Beyond T2 with three-electron density matrices: difluorodiazirine (CF₂N₂), (8e, 8o)

The model geometry is C2v, with these bond lengths in Å: each C–F 1.33; each C–N 1.41; N1–N2 1.24. Angle: F1–C–N1 121°. Dihedral: F1–C–N1–N2 about 107°. H is the Coulomb Hamiltonian of 8 electrons in the 8 natural orbitals of a ¹A₁ CASSCF/cc-pVDZ solution, with 15 inner orbitals (7 a₁, 1 a₂, 4 b₁, 3 b₂) kept full. This finite model is defined by its integrals in double precision, and its lower bounds say nothing about the continuum.

Orbitals (C2v labels; main atomic weights):
1 (a₁): σ(C–F); F 2p 63%, C 2s 17%
2 (b₂): σ(C–F); F 2p 70%, C 2p 27%
3 (a₁): σ(N1–N2); N 2p 93%
4 (b₂): mixed; N 2p 93%
5 (a₂): mixed; N 2p 99%
6 (b₁): σ*(N1–N2); N 2p 74%, N 2s 21%
7 (a₁): σ*(C–F); C 2s 37%, F 2p 26%, C 2p 19%
8 (b₂): σ*(C–F); C 2p 54%, F 2p 20%, non-valence 15%

The determinant Φ with occupations |22220000⟩ lies at −345.5653 hartree. E is H's lowest singlet eigenvalue, in millihartree (mEh) from there, and −E will be called the correlation energy. How much of the gap that the two-electron conditions leave do the four three-electron conditions close, and which of them matter?

Energy bounds are rounded outwards (lower ones down, upper ones up). The gaps and percentages that follow come from the printed numbers.

⟨H⟩ is linear in the one- and two-electron density matrices (the moments), so its minimum under conditions that every state obeys is a lower bound, here certified in interval arithmetic. The minimizing moments are called the optimum. With annihilators a, occupations n = a†a and their total N, ⟨B†B⟩ ≥ 0 for any linear combination B of monomials aa (D), a†a† (Q) or a†a (G). For aaa (T1) or a†aa (T2), the three-electron terms cancel in ⟨B†B + BB†⟩ ≥ 0. The moments are spin-invariant, and obey the sum rules ⟨X(N − 8)⟩ = ⟨XS_z⟩ = 0 for X = 1 or a†a.

Full CI (480 ¹A₁ functions) gives a state Ψ with the leading weights |22220000⟩ 0.931, |22202000⟩ 0.029, |22111100⟩ 0.013, |11220011⟩ 0.0082, |22020200⟩ 0.0048, |20220020⟩ 0.0031. Ψ proves E ≤ −128.0965 and is numerically exact, so a lower bound's gap to that is its own slack. With two-electron moments alone:
conditions | E ≥ | gap | gap over −E | seconds
DQG | −132.94 | 4.8435 | 3.8% | 0.2
DQG+T1 | −129.641 | 1.5445 | 1.2% | 0.5
DQG+T1+T2 | −128.2464 | 0.1499 | 0.12% | 3.2

T1 and T2 each ask only that a sum of two squares be positive. With three-electron moments as further unknowns, each square can be held positive alone: ⟨B†B⟩ ≥ 0 for B of type aaa (D3) and a†a†a† (Q3), which add up to T1, and a†aa (E3) and a†a†a (F3), which add up to T2. The sum rules, now also with X = a†a†aa, tie the 56 electron triples to the 28 pairs. The unknowns grow from 334 to 4,418, and the new conditions are matrices of these sizes, by spatial symmetry.
operators | a₁ | a₂ | b₁ | b₂
D3, Q3, spin 1/2 | 47 | 37 | 37 | 47
D3, Q3, spin 3/2 | 13 | 15 | 15 | 13
E3, F3, spin 1/2 | 144 | 112 | 112 | 144
E3, F3, spin 3/2 | 60 | 52 | 52 | 60

Each line below adds some of them to DQG+T1+T2. An eigenvalue is the least value of a condition's mean square over B with coefficients of norm 1, and the last column has those below −10⁻⁵ of the conditions left out, at the optimum found. That optimum is uncertified. Its three-electron moments do not enter ⟨H⟩ and need not be unique, so one violated inequality can sometimes be mended at no cost, even where the whole condition cannot.
added | E ≥ | gap over −E | share of the DQG+T1+T2 gap closed | seconds | eigenvalues
D3 and Q3 | −128.2464 | 0.12% | 0% | 102 | E3 −0.0030, F3 −0.0031
E3 | −128.1073 | 0.0084% | 93% | 77 | Q3 −0.00049, F3 −0.00065
F3 | −128.1141 | 0.014% | 88% | 94 | D3 −0.00070, E3 −0.00086
E3 and F3 | −128.0988 | 0.0018% | 98% | 110 | –
all four | −128.0986 | 0.0016% | 99% | 108 | –

With D3 and Q3, the optimum violates F3, for example on orbitals 3 [σ(N1–N2)], 4, 5 [mixed] and 6 [σ*(N1–N2)]. Take B₁ = a†₅↓a†₆↑a₄↓, B₂ = a†₅↑a†₆↑a₄↑ and B₃ = a†₃↓a†₆↑a₆↓.
rounded mean of | Ψ | optimum
B₁†B₁ = n₄↓(1−n₅↓)(1−n₆↑) = n₄↓ − n₄↓n₅↓ − n₄↓n₆↑ + n₄↓n₅↓n₆↑ | 0.95476 | 0.95438
B₂†B₂ = n₄↑(1−n₅↑)(1−n₆↑) | 0.95261 | 0.95221
B₃†B₃ = (1−n₃↓)(1−n₆↑)n₆↓ | 0.00623 | 0.00607
B₁†B₂ = −(1−n₆↑)a†₄↓a†₅↑a₅↓a₄↑ | 0.00300 | 0.00262
B₁†B₃ = −(1−n₆↑)a†₃↓a†₄↓a₆↓a₅↓ | −0.04426 | −0.04460
B₂†B₃ = −(1−n₆↑)a†₃↓a†₄↑a₆↓a₅↑ | −0.06261 | −0.06326
For B = 2B₁ + 3B₂ + 41B₃, the last column gives ⟨B†B⟩ = 4×0.95438 + 9×0.95221 + 1681×0.00607 + 12×0.00262 − 164×0.04460 − 246×0.06326 = −0.25384, against 0.24046 in Ψ. T2 lets this pass, because the optimum's ⟨BB†⟩ is about 10, which makes up for it. Imposing this 3×3 block alone gains next to nothing.

With E3, the optimum violates F3, for example on orbitals 1, 2 [σ(C–F)], 3 [σ(N1–N2)], 4, 5 [mixed] and 6 [σ*(N1–N2)]. Take B₁ = a†₅↑a†₆↑a₁↓, B₂ = a†₃↑a†₄↑a₁↓ and B₃ = a†₁↑a†₂↑a₃↓.
rounded mean of | Ψ | optimum
B₁†B₁ = n₁↓(1−n₅↑)(1−n₆↑) = n₁↓ − n₁↓n₅↑ − n₁↓n₆↑ + n₁↓n₅↑n₆↑ | 0.94447 | 0.94445
B₂†B₂ = n₁↓(1−n₃↑)(1−n₄↑) | 0.00266 | 0.00267
B₃†B₃ = (1−n₁↑)(1−n₂↑)n₃↓ | 0.00015 | 0.00015
B₁†B₂ = n₁↓a†₃↑a†₄↑a₆↑a₅↑ | 0.04497 | 0.04499
B₁†B₃ = a†₁↓a₆↑a₅↑a†₁↑a†₂↑a₃↓ = −a†₁↑a†₁↓a†₂↑a₆↑a₅↑a₃↓ | 0.00000 | −0.00011
B₂†B₃ = a†₁↓a₄↑a₃↑a†₁↑a†₂↑a₃↓ = a†₁↑a†₁↓a†₂↑a₄↑a₃↓a₃↑ | 0.00000 | −0.00039
For B = B₁ − 17B₂ − 27B₃, the last column gives ⟨B†B⟩ = 0.94445 + 289×0.00267 + 729×0.00015 − 34×0.04499 + 54×0.00011 − 918×0.00039 = −0.05631, against 0.29358 in Ψ. T2 lets this pass, because the optimum's ⟨BB†⟩ is about 11, which makes up for it. Imposing this 3×3 block alone gains next to nothing.

With F3, the optimum violates E3, for example on orbitals 3 [σ(N1–N2)], 4 [mixed], 6 [σ*(N1–N2)] and 7, 8 [σ*(C–F)]. Take B₁ = a†₇↓a₃↓a₃↑, B₂ = a†₇↓a₆↓a₆↑ and B₃ = a†₄↓a₈↓a₇↑.
rounded mean of | Ψ | optimum
B₁†B₁ = n₃↑n₃↓(1−n₇↓) = n₃↑n₃↓ − n₃↑n₃↓n₇↓ | 0.96858 | 0.96855
B₂†B₂ = n₆↑n₆↓(1−n₇↓) | 0.00591 | 0.00596
B₃†B₃ = (1−n₄↓)n₇↑n₈↓ | 0.00024 | 0.00025
B₁†B₂ = (1−n₇↓)a†₃↑a†₃↓a₆↓a₆↑ | −0.07121 | −0.07125
B₁†B₃ = a†₃↑a†₃↓a₇↓a†₄↓a₈↓a₇↑ = a†₃↑a†₃↓a†₄↓a₈↓a₇↓a₇↑ | 0.00010 | 0.00006
B₂†B₃ = a†₆↑a†₆↓a₇↓a†₄↓a₈↓a₇↑ = a†₄↓a†₆↑a†₆↓a₈↓a₇↓a₇↑ | −0.00001 | 0.00061
For B = B₁ + 12B₂ − 17B₃, the last column gives ⟨B†B⟩ = 0.96855 + 144×0.00596 + 289×0.00025 − 24×0.07125 − 34×0.00006 − 408×0.00061 = −0.06188, against 0.18062 in Ψ. T2 lets this pass, because the optimum's ⟨BB†⟩ is about 276, which makes up for it. Imposing this 3×3 block alone gains next to nothing.

The optima can be compared with Ψ. In this selection, n with no arrow counts both spins, and S is an orbital's spin.
rounded mean of | Ψ | all four | DQG+T1+T2 | DQG
n₁ | 1.981 | 1.981 | 1.981 | 1.980
n₂ | 1.978 | 1.978 | 1.978 | 1.978
n₃ | 1.974 | 1.974 | 1.974 | 1.972
n₄ | 1.925 | 1.925 | 1.926 | 1.919
n₅ | 0.074 | 0.074 | 0.074 | 0.081
n₆ | 0.026 | 0.026 | 0.026 | 0.027
n₇ | 0.024 | 0.024 | 0.024 | 0.024
n₈ | 0.017 | 0.017 | 0.017 | 0.019
a†₅↑a†₅↓a₄↓a₄↑ | −0.169 | −0.169 | −0.168 | −0.176
a†₆↑a†₆↓a₃↓a₃↑ | −0.072 | −0.072 | −0.073 | −0.078
a†₇↑a†₇↓a₂↓a₂↑ | −0.057 | −0.057 | −0.057 | −0.055
S₄·S₅ | −0.009 | −0.009 | −0.009 | −0.008
S₃·S₆ | −0.009 | −0.009 | −0.008 | −0.009

So −128.0986 ≤ E ≤ −128.0965. The three-electron conditions divide the gap by about 0.1499/0.0021 = 71, for 34 times the run time.